Boundary terms in a cluster bound for the Hubbard model on the triangular necklace at n = 4/3

Spin-½ electrons move on an infinite one-dimensional lattice with sites A, B and C in each cell. Each cell's bonds, with the far end's cell offset in brackets, are of three types:
  α (in triangles): A–B, A–C
  β (in triangles): B–C
  γ (backbone): A–A(1)
Coordination numbers are 4 for A, and 2 for B and C.

  H = −Σ_bonds t T_ij + Σ_sites U d_i,

with T_ij = Σ_σ (c†_iσ c_jσ + h.c.), n_i = n_i↑ + n_i↓ and d_i = n_i↑ n_i↓. Here t = 1 and U = 2. There are n = 4/3 electrons per site, or 4 per cell, and e is the ground-state energy per site.

Take the cluster A0 B0 C0 A1 B1, with sites numbered 1 to 5 in that order. Sites are named by position, so B1 is site B of cell 1. Which equalities between the means of equivalent operators raise its lower bound on e most, starting from equal weights?

Bounds are rounded outwards (lower ones down, upper ones up). Gaps and percentages come from the printed numbers.

Averaging a ground state over the lattice's symmetries keeps its energy and gives equivalent terms equal means. The equivalent sites are B ~ C. So if a cluster operator h has the same total coefficient, for each type of term, as one cell of H − μ Σ n_i, then 3e − 4μ = ⟨h⟩, which is at least the lowest level λ of h over all sectors of particle number and Sᶻ. Each bound has its own best μ, and a cluster's means refer to a mixture of the lowest states of h with the right density. The cluster has the bonds α 12 13 45, β 23, γ 14. Equal weights give
  h = −(2/3)(T_12 + T_13 + T_45) − (T_14 + T_23) + (d_1 + d_4) + (4/3)(d_2 + d_3 + d_5) − μ[0.5(n_1 + n_4) + (2/3)(n_2 + n_3 + n_5)],
and e ≥ −0.5087 at μ ≈ 2.58. The largest sector has 100 states. Some of the means that should agree are (uncertified)
  d_2 0.326, d_3 0.326, d_5 0.744;
  T_12 0.423, T_13 0.423, T_45 0.916;
  n_2 1.241, n_3 1.241, n_5 1.738.

Upper bounds come from trial states. Uncorrelated sites, filled at random so as to minimize just the on-site terms, have energy 2/3. A Hartree–Fock state in a doubled cell (local spins up to 0.29, hardly any net spin) gives e ≤ −0.2000. Matrix-product states of bond dimension 16, 40 and 100 give e ≤ −0.2118, −0.2151 and −0.2155. A gap is the distance from a lower bound to −0.2155, relative to the energy 2/3 + 0.2155 ≈ 0.8822 gained over the uncorrelated sites.

If operators F and G are equivalent in the lattice, a multiple of F − G may be added to h, and the best one forces ⟨F⟩ = ⟨G⟩. We write X_ij = Σ_σ (c†_iσ c_jσ + h.c.) n_i,−σ. For the five types of operator whose means disagree most, among simple ones on up to three orbitals, imposing just the most violated relation gives
  n_5 T_14 − n_3 T_14, with mean 0.932: e ≥ −0.4571;
  d_5 T_14 − d_2 T_14, with mean 0.810: e ≥ −0.4576;
  n_1 T_45 − n_4 T_12, with mean 0.742: e ≥ −0.4959;
  n_1 T_34 − n_4 T_15, with mean 0.723: e ≥ −0.4903;
  X_34 − X_51, with mean 0.551: e ≥ −0.4740.
Each step below makes such trials and keeps the best, reoptimizing all coefficients. An arrow is a translation, and ~ another symmetry.
step | F | G | their sites | ⟨F⟩, ⟨G⟩ before | both after | lower bound | its rise as a share of the starting gap
1 | n_5 T_14 | n_3 T_14 | B1 A0 A1 ~ C0 A0 A1 | 2.943, 2.011 | 2.301 | −0.4571 | 18%
2 | T_45 | T_13 | A1 B1 ~ A0 C0 | 0.998, 0.456 | 0.746 | −0.4417 | 5.3%
3 | n_4 n_5 | n_1 n_2 | A1 B1 → A0 B0 | 1.774, 1.396 | 1.609 | −0.4330 | 3.0%
4 | T_45 | T_12 | A1 B1 → A0 B0 | 0.763, 0.312 | 0.554 | −0.4148 | 6.2%
5 | n_4 T_15 | n_1 T_34 | A1 A0 B1 ~ A0 C0 A1 | −0.584, −0.915 | −0.732 | −0.4093 | 1.9%
6 | n_1 T_34 | n_1 T_24 | A0 C0 A1 ~ A0 B0 A1 | −0.732, −0.930 | −0.814 | −0.4070 | 0.8%
7 | n_1 n_4 n_5 | n_1 n_3 n_4 | A0 A1 B1 ~ A0 C0 A1 | 1.433, 1.386 | 1.407 | −0.4058 | 0.4%
8 | n_1 n_2 n_5 | n_2 n_4 n_5 | A0 B0 B1 ~ B0 A1 B1 | 2.268, 2.180 | 2.248 | −0.4051 | 0.2%
9 | X_41 | X_14 | A1 A0 ~ A0 A1 | 0.976, 0.941 | 0.959 | −0.4043 | 0.3%

Steps 1, 3, 5, 6, 7, 8 and 9 bring in operators that h did not contain. Rounded to three decimals, the final certificate, at μ = 2.882, adds to h
  0.102(n_5 T_14 − n_3 T_14) + 0.308(T_45 − T_13) + 0.304(n_4 n_5 − n_1 n_2) + 0.308(T_45 − T_12) + 0.085(n_4 T_15 − n_1 T_34) + 0.043(n_1 T_34 − n_1 T_24) + 0.175(n_1 n_4 n_5 − n_1 n_3 n_4) + 0.1(n_1 n_2 n_5 − n_2 n_4 n_5) + 0.135(X_41 − X_14).
With 0, 1, 2, … electrons the lowest levels are about 0.00, −3.87, −7.54, −9.41, −10.93, −12.17, −12.741, −12.740, −12.741, −12.23, −11.29. The proved minimum gives e ≥ [−12.7412 + 2.882 × 4]/3 = −0.4044. A separate certificate, not shown, has less rounded coefficients, and its own minimum over all particle numbers gives −0.4043.

Optimizing the weights of H's terms imposes 8 relations and gives −0.4073. Whole families, with S_i the spin at i, P_ij = c†_i↑ c†_i↓ c_j↓ c_j↑ + h.c., Y_ij = Σ_σ (c†_iσ c_jσ + h.c.)(n_i,−σ − n_j,−σ)², S_ij = ½ c†_i σ c_j + h.c. (σ being the Pauli matrices) and R_kij = c†_k↑ c†_k↓ (c_i↓ c_j↑ + c_j↓ c_i↑) + h.c., add to that:
family | more relations | lower bound | share of that gap closed
+ n_k T_ij | 14 | −0.4032 | 2.1%
+ d_k T_ij | 14 | −0.4034 | 2.0%
+ X_ij | 12 | −0.4038 | 1.8%
+ R_kij | 14 | −0.4039 | 1.8%
+ T_ij | 2 | −0.4041 | 1.7%
+ P_ij | 4 | −0.4045 | 1.5%
+ n_i d_j | 12 | −0.4047 | 1.4%
+ S_k·S_ij | 14 | −0.4047 | 1.4%
+ n_i n_j | 4 | −0.4047 | 1.4%
+ Y_ij | 4 | −0.4048 | 1.3%
+ n_k n_i n_j | 4 | −0.4051 | 1.1%
+ n_k S_i·S_j | 14 | −0.4052 | 1.1%
+ d_k S_i·S_j | 14 | −0.4053 | 1.0%
+ d_i d_j | 4 | −0.4060 | 0.7%
+ S_i·S_j | 4 | −0.4061 | 0.6%
+ the families on up to two orbitals together | 46 | −0.4017 | 2.9%
+ the families on up to three orbitals together | 134 | −0.3995 | 4.1%
The first eight families' largest mismatches at the optimized weights are n_2 T_15 −0.583 against n_5 T_24 −0.787; d_3 T_15 −0.180 against d_5 T_34 −0.247; X_51 −0.303 against X_24 −0.429; R_145 −0.142 against R_412 −0.203; T_15 −0.403 against T_24 −0.542; P_24 0.026 against P_15 0.010; n_1 d_5 0.490 against n_4 d_2 0.472; S_4·S_12 0.207 against S_1·S_45 0.160.
The last row took 13 s from a warm start, and the nine chosen relations reach 96% of its gain over their starting point.

The gap 0.1840 of the best bound splits among the terms of H by the difference of their uncertified means:
term | coefficient per site | mean in the bound | in the best trial state | part of the gap
d_i on A | 2/3 | 0.2915 | 0.3362 | 0.0298
d_i on B and C | 4/3 | 0.4356 | 0.3889 | −0.0623
T_ij on α bonds | −2/3 | 0.5282 | 0.5768 | −0.0324
T_ij on β bonds | −1/3 | 0.8095 | 0.7615 | 0.0160
T_ij on γ bonds | −1/3 | 1.6579 | 0.9597 | 0.2327
These approximate parts add up to 0.1838.

Result: −0.3995 ≤ e ≤ −0.2155, a gap of 21%. The lower bound comes from adding the families on up to three orbitals together, by a separate certificate that is not shown. The best mean-field energy found, −0.2000, is too high by 0.0155 to 0.1995.